A Delsarte–Yudin test of 7 mutually unbiased bases in dimension 7 as a ground state of (1 − r²)³ on ℂP⁶

N = 49 pure states of a system with 7 levels act as classical particles. Unit vectors x and y have the distance r = √(1 − |⟨x,y⟩|²). The energy E sums (1 − r²)³ over all 1176 pairs, and E₀ is its minimum. The candidate is 7 of the 8 mutually unbiased bases that are known to exist here.

Bounds are rounded outwards (lower ones down, upper ones up). Unlike other decimals, differences from a bound (also as percentages) use its printed value.

A vector is orthogonal to the 6 others of its basis, and has squared overlap 1/7 with the 42 in other bases.

With t = |⟨x,y⟩|², a pair has f(t) = t³. The zonal polynomials of ℂP⁶ are P₁ = (7t − 1)/6, P₂ = (36t² − 16t + 1)/21, P₃ = (165t³ − 135t² + 27t − 1)/56, … Decimals are calculated from unrounded values, and then rounded.
t | partners n | f | P₁ | P₂ | P₃
0 | 6 | 0 | −1/6 | 1/21 | −1/56
1/7 | 42 | 1/343 | 0 | −9/343 | 25/2401
So E/N = ½ Σ n f = 3/49. The candidate's structure factors S_k = 1 + Σ n P_k are S₁ = 0, S₂ = 9/49, S₃ = 1825/1372, so it's a 1-design. Any configuration's S_k are sums of squares, and for h = Σ c_k P_k,
2E/N = 49c₀ − h(1) + Σ n (f − h) + Σ_(k≥1) c_k S_k.
A bound needs h ≤ f and c₁, c₂, … ≥ 0.

Interpolating f at its own 0, 1/7, 1/7 gives Newton coefficients 0, 1/49, 2/7, and h = 5/686 + (94/1029) P₁ + (1/6) P₂. It proves E₀/N ≥ 0.0459, and misses the candidate by (c₂S₂)/2 ≈ 0.0153.

With S₁ = 0 the 48 partners have the mean t = 1/8, so Jensen's inequality suggests a tangent there. At t = 1/8, f = 1/512 and f′ = 3/64, so the tangent is h = 5/1792 + (9/224) P₁. The slack f − h = (1/4)(t − 1/8)²(1 + 4t) is nonnegative on [0, 1). Hence E₀/N ≥ (49c₀ − h(1))/2 = (49 × 5/1792 − 11/256)/2, and
0.0468 ≤ E₀/N ≤ 0.0613.

These bounds differ by 0.0145, which is 24% of the upper bound. Of the slack, 81.7% comes from t = 0 and 18.3% from t = 1/7. The candidate is not a ground state: numerical descent reaches a verified E/N ≤ 0.0469, which is below the candidate's E/N by 0.0143, or 99% of the gap. So 0.0468 ≤ E₀/N ≤ 0.0469.